Moment hierarchy for the spin-1/2 Heisenberg model on the triangle-decorated quartz net, J = (1, 1)

Spins 1/2 sit on the infinite quartz net with an extra site joined to both ends of every bond. Its 3D cell has nine sites (A1 to A3, B1 to B6), and A2(0,−1,0) is A2 shifted by (0,−1,0) cells. Each cell's 18 bonds form two symmetry classes:
class 1, J₁ = 1: A1–A2, A1–A2(0,−1,0), A1–A3, A1–A3(−1,−1,0), A2–A3(0,0,1), A2–A3(−1,0,1) (original bonds, making a connected net)
class 2, J₂ = 1: A1–B1, A1–B2, A1–B3, A1–B4, A2–B2, A2–B4(0,1,0), A2–B5, A2–B6, A3–B1(1,1,0), A3–B3, A3–B5(0,0,−1), A3–B6(1,0,−1) (making a connected net)
H = Σ J Sᵢ·Sⱼ counts each bond once, with ħ = 1. Bound the ground-state energy per site, e.

Bounds and proved ranges are rounded outwards (lower ends down, upper ends up), and a tiny safety margin can shift even round values. Gaps and percentages come from the printed numbers.

Let c₁, c₂ be the means of ⟨S·S⟩ over each class. Then e = (2/3)c₁ + (4/3)c₂. Adding angular momenta shows c₁ + 2c₂ ≥ −3/4 on a triangle (A1, A2, B2). Multiplying by 2/3 gives e ≥ −0.5000.

Any state bounds e from above. These repeat a unit along the given cell vectors, perhaps with commuting or disjoint gates on top, so that interval arithmetic can evaluate them on the infinite lattice.
optimized unit | repeated by | e ≤
nine unentangled spins | (1,0,0) (0,1,0) (0,0,1) | −0.25 + 10⁻⁶
nine spins with 18 commuting gates exp(−iθSᶻSᶻ), one a bond, in local axes | (1,0,0) (0,1,0) (0,0,1) | −0.3456
one 15-site and one 12-site cluster | (1,0,0) (0,1,0) (0,0,3) | −0.3718
one 15-site and one 12-site cluster joined by five 4-site and one 3-site gate | (2,1,0) (1,2,0) (0,0,1) | −0.3971

The matrix ⟨P†Q⟩ over any list of operators is positive semidefinite in every state. A ground state averaged over symmetries keeps its energy, so entries can be equated under translations and 12 point operations, and many vanish or coincide by spin symmetries and time reversal. Optimizing over the remaining entries, or moments, is a semidefinite program, whose dual certificate is verified in interval arithmetic. Lists are centred on A1 and B1, with 1 included, and reach is the sum of an operator's sites' distances from the centre, in bonds. For example, with A1, A2, B1 as sites 0 to 2, the matrix's real part, summed over components, includes
P \ Q | S₀ | S₁ | S₂ | iS₀×S₁ | iS₀×S₂
S₀ | 3/4 | c₁ | c₂ | −c₁ | −c₂
S₁ | c₁ | 3/4 | ⟨S₁·S₂⟩ | c₁ | 0
S₂ | c₂ | ⟨S₁·S₂⟩ | 3/4 | 0 | c₂
iS₀×S₁ | −c₁ | c₁ | 0 | 3/8 − (1/2)c₁ | (1/2)⟨S₁·S₂⟩
iS₀×S₂ | −c₂ | 0 | c₂ | (1/2)⟨S₁·S₂⟩ | 3/8 − (1/2)c₂

rung | operators added (how many at each centre) | moments | e ≥ | relative gap to −0.3971 | uncertified c₁, c₂ | seconds
1 | Sᵢ to reach 1 (9+3) | 11 | −0.7501 | 89% | −0.37, −0.38 | <0.1
2 | Sᵢ to reach 2 (33+15) | 82 | −0.7501 | 89% | −0.37, −0.38 | <0.1
3 | Sᵢ·Sⱼ on bonds to reach 2 (12+3) | 91 | −0.5001 | 26% | −0.13, −0.31 | <0.1
4 | Sᵢ×Sⱼ on bonds to reach 3 (36+15) | 313 | −0.4673 | 18% | −0.07, −0.32 | 0.1
5 | rank-2 SᵢSⱼ on bonds to reach 2 (12+3) | 313 | −0.4673 | 18% | −0.07, −0.32 | 0.1
6 | products of spins two steps apart to reach 2 (144+36) | 1152 | −0.4429 | 12% | −0.08, −0.29 | 0.9
7 | three-spin products to reach 2 (112+4) | 1152 | −0.4259 | 7.3% | −0.05, −0.29 | 2
8 | Sᵢ·Sⱼ on bonds to reach 5 (120+57); Sᵢ×Sⱼ on bonds to reach 4 (48+21); rank-2 SᵢSⱼ on bonds to reach 4 (48+21); products of spins two steps apart to reach 3 (216+72); three-spin products to reach 3 (208+52) | 4354 | −0.4217 | 6.2% | −0.05, −0.29 | 28
Rank 2 is the symmetric traceless part of the tensor product, and pairs two steps apart get all three products. Three-spin products live on connected triples, as Sᵢ(Sⱼ·Sₖ) and Sᵢ·(Sⱼ×Sₖ). The levels of an eight-arm star require 4c₁ + 4c₂ ≥ −2.5, but rungs 1 and 2 have −3.00 and −3.00. Rung 3 has −1.76.

Starting from rung 7's −0.4259, each group of operators is either dropped or extended by one shell, and the extensions' gains were used to choose rung 8:
operators | e ≥ if dropped | next reach (how many) | moments | e ≥ if extended
Sᵢ | −0.4295 | 3 (99+51) | 2461 | −0.4258
Sᵢ·Sⱼ on bonds | −0.4259 | 3 (36+15) | 1410 | −0.4255
Sᵢ×Sⱼ on bonds | −0.4290 | 4 (48+21) | 1514 | −0.4258
rank-2 SᵢSⱼ on bonds | −0.4259 | 3 (36+15) | 1410 | −0.4259
products of spins two steps apart | −0.4297 | 3 (216+72) | 2151 | −0.4229
three-spin products | −0.4429 | 3 (208+52) | 1410 | −0.4253
Dropping three-spin products costs most, 0.017 or 59% of that rung's gap. Of the extensions that were run, that of products of spins two steps apart gains most, 0.003 or 10% of that rung's gap. Adding Sᵢ·Sⱼ on bonds gained 0.25 at first, but none of that is lost by dropping them now.

Rung 8 raises the −0.5000 worked out above to −0.4217, with a separate certificate that isn't printed. So −0.4217 ≤ e ≤ −0.3971, which is 0.1471 to 0.1717 below the unentangled state's −0.25. Minimizing and maximizing a mean under rung 7 and e ≤ −0.3971 bounds it too.
symmetry-averaged mean | rung 8, uncertified | best trial state | proved range
c₁ | −0.045 | 0.073 | −0.244 to 0.118
c₂ | −0.294 | −0.334 | −0.357 to −0.176
S·S on A1–B5 (2 steps) | 0.001 | not run | −0.208 to 0.241
S·S on A1–A2(0,0,−1) (2 steps) | 0.032 | not run | −0.279 to 0.230
S·S on A1–A2(1,0,0) (3 steps) | 0.004 | not run | ≥ −0.429
S·S on A1–B6(1,0,0) (3 steps) | −0.054 | not run | ≥ −0.432
S·S on A1–A1(1,0,0) (4 steps) | 0.142 | not run | not run

At other values of the spin S, rung 7 and a state with commuting gates, its repeating unit and angles chosen afresh for each row, give these bounds, beside the rung's uncertified means, all divided by S²:
S | e/S² ≥ | e/S² ≤ | relative gap | c₁ | c₂ | S·S on A1–B5
1 | −1.3772 | −1.1879 | 16% | −0.39 | −0.84 | 0.26
3/2 | −1.2498 | −1.1246 | 11% | −0.42 | −0.73 | 0.26
2 | −1.1858 | −1.0932 | 8.5% | −0.44 | −0.67 | 0.26
5/2 | −1.1474 | −1.0744 | 6.8% | −0.46 | −0.63 | 0.27
3 | −1.1220 | −1.0619 | 5.7% | −0.46 | −0.61 | 0.27